A one-dimensional mixture of two Bose gases and two Fermi gases with contact repulsion

Spinless particles fill an infinite line, with ħ = 1, total density 1 and pair potentials λc δ(x − x′). We bound the ground-state energy per particle, E, at λ = 0.02, 0.2, 1 and 5.

Species | Density | Mass | c with A | c with B | c with C | c with D
A (boson) | 0.2 | 1 | 8 | 6 | 5 | 3
B (boson) | 0.1 | 1 | 6 | 6 | 5 | 2
C (fermion) | 0.6 | 1 | 5 | 5 | – | 3
D (fermion) | 0.1 | 2 | 3 | 2 | 3 | –

Bounds on E and e(γ) are rounded outwards (lower ones down, upper ones up). Gaps come from the printed numbers.

A Lieb–Liniger gas of density n, inverse mass μ and coupling g has the energy density μn³e(γ)/2, with γ = g/(μn). Here e rises from γ at weak coupling to π²/3, and is enclosed from its integral equation, at the unrounded γ. The lowest state of any symmetry is bosonic, so this is a lower bound for any set of species that share μ and g. Split H into such pieces, where the μ's of those that hold a species add to at most its 1/mass, and the g's of those that hold a pair to at most its λc. The pieces' energies add to a lower bound. Like fermions never meet, so their coupling counts as ∞.

λ | Piece | n | μ | g | γ | e(γ) ≥ | Energy
0.02 | ABCD | 1 | 0.011 | 0.04 | 3.64 | 1.5063 | 0.00828
0.02 | ABC | 0.9 | 0.0084 | 0.04 | 5.29 | 1.8155 | 0.00556
0.02 | ACD | 0.9 | 0.0042 | 0.02 | 5.29 | 1.8155 | 0.00278
0.02 | AB | 0.3 | 0.74 | 0.04 | 0.180 | 0.14981 | 0.00150
0.02 | A | 0.2 | 0.2364 | 0.02 | 0.423 | 0.31773 | 0.00030
0.02 | C | 0.6 | 0.9764 | ∞ | ∞ | 3.2898 | 0.34691
0.02 | D | 0.1 | 0.4848 | ∞ | ∞ | 3.2898 | 0.00080
So E ≥ 0.3661. Unused coupling: BC 0.02.
0.2 | ABCD | 1 | 0.11 | 0.4 | 3.64 | 1.506 | 0.0828
0.2 | ABC | 0.9 | 0.13 | 0.6 | 5.13 | 1.789 | 0.0848
0.2 | AB | 0.3 | 0.35 | 0.2 | 1.90 | 1.016 | 0.0048
0.2 | AD | 0.3 | 0.27 | 0.2 | 2.47 | 1.202 | 0.0044
0.2 | CD | 0.7 | 0.017 | 0.2 | 16.8 | 2.635 | 0.0077
0.2 | A | 0.2 | 0.14 | 0.2 | 7.14 | 2.058 | 0.0012
0.2 | C | 0.6 | 0.743 | ∞ | ∞ | 3.289 | 0.2639
0.2 | D | 0.1 | 0.103 | ∞ | ∞ | 3.289 | 0.0002
So E ≥ 0.449.
1 | ABCD | 1 | 0.43 | 2 | 4.65 | 1.709 | 0.367
1 | ABC | 0.9 | 0.51 | 3 | 6.54 | 1.987 | 0.369
1 | AB | 0.3 | 0.053 | 0.988 | 62.1 | 3.088 | 0.002
1 | AD | 0.3 | 0.00686 | 1 | 486 | 3.262 | 0.0003
1 | CD | 0.7 | 0.0597 | 1 | 23.9 | 2.805 | 0.029
1 | A | 0.2 | 0.00014 | 1.012 | 36100 | 3.288 | 2×10⁻⁶
1 | B | 0.1 | 0.007 | 0.012 | 17.1 | 2.646 | 9×10⁻⁶
1 | C | 0.6 | 0.0003 | ∞ | ∞ | 3.289 | 0.0001
1 | D | 0.1 | 0.00344 | ∞ | ∞ | 3.289 | 6×10⁻⁶
So E ≥ 0.76. Unused coupling: AB 0.012.
5 | ABCD | 1 | 0.5 | 10 | 20.0 | 2.724 | 0.6810
5 | ABC | 0.9 | 0.5 | 15 | 33.3 | 2.929 | 0.5338
So E ≥ 1.214. Unused coupling: AA 15, AB 5, AD 5, BB 5, CD 5.

From above, a group of species shares one Lieb–Liniger wavefunction, with μ averaged over its particles and g over its pairs. Groups that overlap are independent, and add the mean field λc n n′ for each two of their species. Separate domains divide the line; n is then the density inside one, and its energy is weighted by its share.

λ | Group | Domain (share) | n | μ | g | γ | e(γ) ≤ | Energy
0.02 | AB | 1 (1) | 0.3 | 1 | 31/225 | 0.459 | 0.3408 | 0.00460
0.02 | C | 1 (1) | 0.6 | 1 | ∞ | ∞ | 3.290 | 0.35532
0.02 | D | 1 (1) | 0.1 | 0.5 | ∞ | ∞ | 3.290 | 0.00082
Mean field adds 0.02320, so E ≤ 0.3840.
0.2 | AB | 1 (1) | 0.3 | 1 | 62/45 | 4.59 | 1.6987 | 0.02293
0.2 | C | 1 (1) | 0.6 | 1 | ∞ | ∞ | 3.2899 | 0.35531
0.2 | D | 1 (1) | 0.1 | 0.5 | ∞ | ∞ | 3.2899 | 0.00082
Mean field adds 0.23200, so E ≤ 0.612.
1 | A | 1 (0.18) | 10/9 | 1 | 8 | 7.20 | 2.065 | 0.255
1 | B | 2 (0.14) | 5/7 | 1 | 6 | 8.40 | 2.184 | 0.056
1 | D | 2 (0.14) | 5/7 | 0.5 | ∞ | ∞ | 3.290 | 0.042
1 | C | 3 (0.68) | 15/17 | 1 | ∞ | ∞ | 3.290 | 0.768
Mean field adds 0.143, so E ≤ 1.27.
5 | AB | 1 (0.3) | 1 | 1 | 310/9 | 34.4 | 2.941 | 0.4412
5 | C | 2 (0.62) | 30/31 | 1 | ∞ | ∞ | 3.290 | 0.9243
5 | D | 3 (0.08) | 1.25 | 0.5 | ∞ | ∞ | 3.290 | 0.1285
So E ≤ 1.494.

Method | λ = 0.02 | λ = 0.2 | λ = 1 | λ = 5
E ≥, pieces of one species (0.03 s per λ) | 0.3586 | 0.365 | 0.36 | 0.370
E ≥, pieces of up to two species (0.1 s) | 0.3623 | 0.411 | 0.57 | 0.751
E ≥, pieces of up to three species (0.1 s) | 0.3652 | 0.441 | 0.72 | 1.047
E ≥, pieces of up to four species (0.2 s) | 0.3661 | 0.449 | 0.76 | 1.214
E ≤, all independent | 0.3843 | 0.622 | 1.65 | 6.771
E ≤, one group | 1.5627 | 1.563 | 1.57 | 1.563
E ≤, all apart | 0.6832 | 1.007 | 1.34 | 1.496
E ≤, best grouping | 0.3840 | 0.612 | 1.27 | 1.494
best gap/upper bound | 4.7% | 27% | 40% | 19%